A pseudospin-7/2 Bose gas with collision energies 2, 0, 1, 2: bounds for all particle numbers

N bosons share the 8 states of a pseudospin f = 7/2, such as the lowest Landau level of a sphere with 7 vortices. With n_F the number of pairs of total spin F = 1, 3, 5, 7,
H = 2 n₁ + n₅ + 2 n₇.
Bound the ground-state energy E_N for every N, and the energy per pair e = lim 2E_N/N².

Bounds are rounded outwards (lower ones down, upper ones up).

The energy per pair is linear in the fractions x_F of pairs with each F, and any condensate bounds it from above. In one Zeeman state the x_F are squared Clebsch–Gordan coefficients, and the energies are about 2 for |7/2⟩, 1.538 for |5/2⟩, 1.138 for |3/2⟩ and 1.417 for |1/2⟩. The lowest has x = (0, 10/33, 10/39, 63/143). Among all superpositions of two Zeeman states, the following have the two lowest interior minima. The state √p |7/2⟩ + √(1 − p) |−3/2⟩ has 2 p² + (488/429) (1 − p)² + (421/429) p(1 − p), which is 1619/1716 ≤ 0.944 at p = 3/10. The state √p |3/2⟩ + √(1 − p) |−3/2⟩ has at most (488/429) p² + (488/429) (1 − p)² + 1.9859 p(1 − p), which is at most 1.066 at p = 1/2. A search over all 8 amplitudes finds nothing below the best of these, so e ≤ 0.944, with x ≈ (0, 0.371, 0.314, 0.315).

For k = 1, …, 7, the rank-k multipole's square, N + 2 Σ R_k(F) n_F with the 6j symbol R_k(F) = 8{7/2 7/2 F; 7/2 7/2 k}, isn't negative. So G_k = Σ R_k(F) x_F ≥ −1/(N − 1), which tends to 0. Minimizing over the x_F under such conditions bounds e from below. Start from e ≥ 0 at x₃ = 1, and each time impose the violated one that gains most.
1. G₁ = (−59 x₁ − 39 x₃ − 3 x₅ + 49 x₇)/63 is −13/21 there. Imposing G₁ ≥ 0 gives e ≥ 0.886, at x₃ = 49/88 and x₇ = 39/88. In its place, G₄ (which was −0.44) would give 0.495 and G₅ (which was −0.013) would give 0.034.
2. G₄ = (253 x₁ − 303 x₃ + 309 x₅ + 49 x₇)/693 is −7/33 there. Imposing G₄ ≥ 0 gives e ≥ 0.943, at x₃ = 49/132, x₅ = 49/156 and x₇ = 45/143.
All 7 now hold. As Σ x_F = 1,
2 x₁ + x₅ + 2 x₇ = 1619/1716 + (763/572) G₁ + (7/26) G₄ + (947/429) x₁,
so for every N, (1619/1716) N(N − 1) − (917/572) N ≤ 2E_N ≤ (1619/1716) N(N − 1).

The two sides meet: e = 1619/1716, against a mean of 47/36 over all pair states. So the condensate √(3/10) |7/2⟩ + √(7/10) |−3/2⟩ is a global minimum, and any other also has G₁ = G₄ = x₁ = 0. Unrounded, the best condensate has G₁ = 0, G₂ = 0, G₃ ≈ 0.21, G₄ = 0, G₅ ≈ 0.11, G₆ ≈ 0.23, G₇ ≈ 0.084.

At finite N, the bounds on E_N are:
N | ≥ (same certificate) | ≥ (linear program at this N) | ≤ (diagonalization) | ≤ (condensate)
6 | 9.3 | 9.3 | 10.0 | 14.2
8 | 20.0 | 20.0 | 21.0 | 26.5
9 | 26.7 | 26.7 | 27.7 | 34.0
12 | 52.6 | 52.6 | 53.7 | 62.3
16 | 100.3 | 100.3 | 101.9 | 113.3